Exactly solvable pieces for the SU(3) Heisenberg model on a modulated checkerboard lattice, J = (2/3, 1, 3/4, 1/2)

SU(3) spins, each with three colours, sit on an infinite checkerboard lattice with a periodic pattern of couplings. Its 2D cell has eight sites (A1 to A4, B1 to B4), and A4(1,0) is A4 shifted by (1,0) cells. Each cell's 24 bonds form four symmetry classes:
class 1, J₁ = 2/3: A1–A2, A1–A4(1,0), A2–A3(1,0), A3–A4 (making squares)
class 2, J₂ = 1: B1–B2, B1–B3(0,−1), B2–B4(0,−1), B3–B4 (making squares)
class 3, J₃ = 3/4: A1–B2, A1–B3, A2–B1, A2–B4(1,−1), A3–B2, A3–B3, A4–B1(−1,1), A4–B4 (making squares)
class 4, J₄ = 1/2: A1–B1, A1–B1(0,1), A2–B2, A2–B2(1,0), A3–B4, A3–B4(0,−1), A4–B3, A4–B3(−1,0) (making chains)
H = Σ J Pᵢⱼ counts each bond once, and Pᵢⱼ swaps two sites' colours. Bound the ground-state energy per site, e.

Decimal bounds are rounded outwards (lower ones down, upper ones up). Gaps and percentages come from the printed numbers.

Let pₖ be the mean of ⟨P⟩ over class k. The classes have 1/2, 1/2, 1 and 1 bonds per site, so e = (1/3)p₁ + (1/2)p₂ + (3/4)p₃ + (1/2)p₄. An operator inequality on a small piece, averaged over its symmetry copies, constrains p₁, p₂, p₃ and p₄ in any state. Minimizing e under such constraints gives a lower bound. A piece's sites are numbered as listed. The sum C of all swaps within a set equals Σ (column − row) over the boxes of its Young diagram, which has at most three rows, and subsets' diagrams combine by the Littlewood–Richardson rule. Diagrams are given by row lengths, in the order of the C terms.

Single bonds allow −1 ≤ p₁, p₂, p₃, p₄ ≤ 1, so e ≥ −25/12, with the optimum p = (−1, −1, −1, −1).

Stars.
(a) On the four-arm star {B1, A1, B2, A1(0,−1), B3(0,−1)}, P₁₂+P₁₃+P₁₄+P₁₅ = C(1…5) − C(2…5) has minimum −2, at [2,2,1] [2,2] (C = −2, 0) and [3,1,1] [3,1] (C = 0, 2), and next −1, at [4,1] [4] (C = 5, 6). Its bonds 1–3, 1–5 (class 2) and 1–2, 1–4 (class 4) give 2p₂ + 2p₄ ≥ −2, which the last optimum's −4 violates.
(b) The four-arm star {B1, A2, B2, B3(0,−1), A4(1,−1)} has the levels of (a). Its bonds 1–3, 1–4 (class 2) and 1–2, 1–5 (class 3) give 2p₂ + 2p₃ ≥ −2, which the last optimum's −4 violates.
(c) On the six-arm star {A1, A2, B1, B2, B3, A4(1,0), B1(0,1)}, P₁₂+P₁₃+P₁₄+P₁₅+P₁₆+P₁₇ = C(1…7) − C(2…7) has minimum −2, at [3,3,1] [3,3] (C = 1, 3), [4,2,1] [4,2] (C = 3, 5) and [5,1,1] [5,1] (C = 7, 9), and next −1. Its bonds 1–2, 1–6 (class 1), 1–4, 1–5 (class 3) and 1–3, 1–7 (class 4) give 2p₁ + 2p₃ + 2p₄ ≥ −2, which the last optimum's −6 violates.
(d) The six-arm star {B1, A1, A2, B2, A1(0,−1), B3(0,−1), A4(1,−1)} has the levels of (c). Its bonds 1–4, 1–6 (class 2), 1–3, 1–7 (class 3) and 1–2, 1–5 (class 4) give 2p₂ + 2p₃ + 2p₄ ≥ −2, which the last optimum's −6 violates.
By (a), (b), (c) and (d), e = (1/24)(2p₂ + 2p₄) + (1/6)(2p₂ + 2p₃) + (1/6)(2p₁ + 2p₃ + 2p₄) + (1/24)(2p₂ + 2p₃ + 2p₄) ≥ −1/12 − 1/3 − 1/3 − 1/12 = −5/6, now at p = (−1, −1, 0, 0).

Simplices gain nothing, as p = (−1, −1, 0, 0) still satisfies all 3 inequalities kept for these pieces, which aren't listed here.

Complete multipartite pieces.
(e) On the square {A1, A3(1,0), A2, A4(1,0)} (opposite corners first), P₁₃+P₁₄+P₂₃+P₂₄ = C(1…4) − C(3,4) − C(1,2) has minimum −2, at [2,1,1] [2] [1,1] (C = −2, 1, −1) and [2,2] [2] [2] (C = 0, 1, 1), up to swapping like groups of sites, and next 0, for example at [2,1,1] [1,1] [1,1] (C = −2, −1, −1). Its four bonds of class 1 give 4p₁ ≥ −2, which the last optimum's −4 violates.
By (b), (c), (d) and (e), e = (1/8)(2p₂ + 2p₃) + (1/8)(2p₁ + 2p₃ + 2p₄) + (1/8)(2p₂ + 2p₃ + 2p₄) + (1/48)(4p₁) ≥ −1/4 − 1/4 − 1/4 − 1/24 = −19/24, now at p = (−1/2, −1/2, −1/2, 0).

Pieces with weighted inner bonds.
(f) On the 7-site piece {A1, A2, B1, B2, B3, A4(1,0), B1(0,1)}, 3(P₁₂+P₁₃+P₁₄+P₁₅+P₁₆+P₁₇) + P₂₃+P₂₄+P₃₄+P₅₆+P₅₇+P₆₇ = 3C(1…7) − 3C(2…7) + C(5…7) + C(2…4) has minimum −6, at [3,2,2] [3,2,1] [2,1] [1³] (C = −1, 0, 0, −3), [3,3,1] [3,3] [2,1] [2,1] (C = 1, 3, 0, 0) and [4,2,1] [4,2] [2,1] [2,1] (C = 3, 5, 0, 0), up to swapping like groups of sites, and next −3. Its two class-1, two class-2, four class-3 and four class-4 bonds, counted with their weights, give 6p₁ + 2p₂ + 8p₃ + 8p₄ ≥ −6, which the last optimum's −8 violates.
(g) The 7-site piece {B1, A1, A2, B2, A1(0,−1), B3(0,−1), A4(1,−1)} has the levels of (f). Its two class-1, two class-2, four class-3 and four class-4 bonds, counted with their weights, give 2p₁ + 6p₂ + 8p₃ + 8p₄ ≥ −6, which the last optimum's −8 violates.
The new optimum also rests on a piece of an earlier kind.
(h) The square {B1, B4(0,−1), B2, B3(0,−1)} (opposite corners first) has the levels of (e). Its four bonds of class 2 give 4p₂ ≥ −2, which the last optimum's −2 just meets.
By (b), (h), (f) and (g), e = (1/8)(2p₂ + 2p₃) + (1/48)(4p₂) + (5/96)(6p₁ + 2p₂ + 8p₃ + 8p₄) + (1/96)(2p₁ + 6p₂ + 8p₃ + 8p₄) ≥ −1/4 − 1/24 − 5/16 − 1/16 = −2/3, now at p = (−1/2, −1/2, −1/2, 1/4).

Trial states give upper bounds.
A group of n sites, antisymmetrized in n colours, has P = −1 inside. Between groups of n and m sites with s colours in common, ⟨P⟩ = s/(nm).
Colour {A1, A4(1,0)} with 1,2, {A2, A3(1,0)} with 1,3, {B1, B2} with 2,3, {B3, B1(0,1)} with 1,3, {B4, B2(0,1)} with 2,3, {A1(0,1), A2(0,1)} with 1,2, {A3(0,1), A4(0,1)} with 1,3 and {B3(0,1), B4(0,1)} with 1,2, and repeat by (1,0) and (0,2). Then p₁ = (4 × (−1) + 4 × 1/4)/8 = −3/8, p₂ = (4 × (−1) + 4 × 1/4)/8 = −3/8, p₃ = (14 × 1/4 + 2 × 1/2)/16 = 9/32 and p₄ = 1/4, so e ≤ 3/128 < 0.0235.
Colour {A1, B1, B2} with 1,2,3, {A2, A3(1,0)} with 1,2 and {A4, B3, B4} with 1,2,3, and repeat in every cell. Then p₁ = (−1 + 3 × 1/3)/4 = 0, p₂ = (2 × (−1) + 2 × 1/3)/4 = −1/3, p₃ = (2 × (−1) + 6 × 1/3)/8 = 0 and p₄ = (2 × (−1) + 6 × 1/3)/8 = 0, so e ≤ −1/6 < −0.1666.
Random colours have e = 25/36, and the second state gains 31/36 on that.

Each row keeps the pieces above it, except in the last column. Gaps run from the exact fractions above to the −1/6 of the second state, relative to that gain.
pieces added | inequalities kept for these pieces (the strongest for each left side) | e ≥ | gap | e ≥ from these and single bonds
single bonds | 8 | −2.0834 | 223% | −2.0834
stars | 27 | −0.8334 | 77% | −0.8334
simplices | 3 | −0.8334 | 77% | −1.0834
complete multipartite pieces | 6 | −0.7917 | 73% | −1.0417
pieces with weighted inner bonds | 75 | −0.6667 | 58% | −0.7500
The last column also rests on:
  p₁ + p₂ + 2p₃ + 2p₄ ≥ −2, from equal weights on the tetrahedron {A1, A2, B1, B2}
  2p₃ + 2p₄ ≥ −2, from equal weights on the square {A1, A2, B1, B2} (opposite corners first)
  p₁ + p₂ + 2p₃ ≥ −2, from equal weights on the square {A1, B1, A2, B2} (opposite corners first)
  2p₂ + 2p₃ − p₄ ≥ −3, from weights 2 (1–2, 1–3) and −1 (2–3) on the triangle {B1, A2, B2}
  2p₁ + 6p₂ + 5p₃ + 5p₄ ≥ −6, from weights 3 (1–2, 1–3, 1–4, 1–5) and 2 (3–4, 3–5, 4–5) on the 5-site piece {B1, B3(0,−1), A1, A2, B2}
  for simplices, e = (1/12)p₁ + (1/4)p₂ + (1/4)p₃ + (1/4)(p₁ + p₂ + 2p₃ + 2p₄) ≥ −1/12 − 1/4 − 1/4 − 1/2 = −13/12
  for complete multipartite pieces, e = (1/4)(2p₃ + 2p₄) + (1/8)(p₁ + p₂ + 2p₃) + (5/96)(4p₁) + (3/32)(4p₂) ≥ −1/2 − 1/4 − 5/48 − 3/16 = −25/24
  for pieces with weighted inner bonds, e = (1/12)(2p₂ + 2p₃ − p₄) + (1/36)(2p₁ + 6p₂ + 5p₃ + 5p₄) + (1/24)(6p₁ + 2p₂ + 8p₃ + 8p₄) + (1/72)(2p₁ + 6p₂ + 8p₃ + 8p₄) ≥ −1/4 − 1/6 − 1/4 − 1/12 = −3/4
Of the inequalities kept in all rows together, 98 aren't printed above, as no bound in the table needs them.

So −0.6667 ≤ e ≤ −0.1666. The second state leaves slack 4/3 in (b), 2/3 in (h), 16/3 in (f) and 4 in (g). Multiplied by 1/8, 1/48, 5/96 and 1/96, that is 33%, 3%, 56% and 8% of the gap of 1/2. With e ≤ −1/6, single bonds and the lettered inequalities force p₁ ≥ −0.500; p₂ ≥ −0.500; p₃ ≤ 0.667.

With unweighted pieces alone, the bound depends on the number of colours as follows:
colours | inequalities that decide | e ≥
2 | 2p₁ ≥ −1 (two-arm star); 2p₂ + 2p₃ ≥ −1 (four-arm star); p₁ + p₃ + p₄ ≥ 0 (triangle); p₂ + p₃ + p₄ ≥ 0 (triangle) | −1/6
3 | 2p₂ + 2p₃ ≥ −2 (four-arm star); 2p₁ + 2p₃ + 2p₄ ≥ −2 (six-arm star); 2p₂ + 2p₃ + 2p₄ ≥ −2 (six-arm star); 4p₁ ≥ −2 (square) | −19/24
4 | p₁ ≥ −1 (bond); 2p₂ + 2p₃ ≥ −3 (four-arm star); 2p₁ + 2p₃ + 2p₄ ≥ −3 (six-arm star); 2p₂ + 2p₃ + 2p₄ ≥ −3 (six-arm star) | −29/24
5 | p₂ ≥ −1 (bond); p₃ ≥ −1 (bond); 2p₁ + 2p₃ + 2p₄ ≥ −4 (six-arm star); 2p₂ + 2p₃ + 2p₄ ≥ −4 (six-arm star) | −19/12
6 | p₂ ≥ −1 (bond); p₃ ≥ −1 (bond); 2p₁ + 2p₃ + 2p₄ ≥ −5 (six-arm star); 2p₂ + 2p₃ + 2p₄ ≥ −5 (six-arm star) | −11/6
8 | p₁ ≥ −1 (bond); p₂ ≥ −1 (bond); p₃ ≥ −1 (bond); p₄ ≥ −1 (bond) | −25/12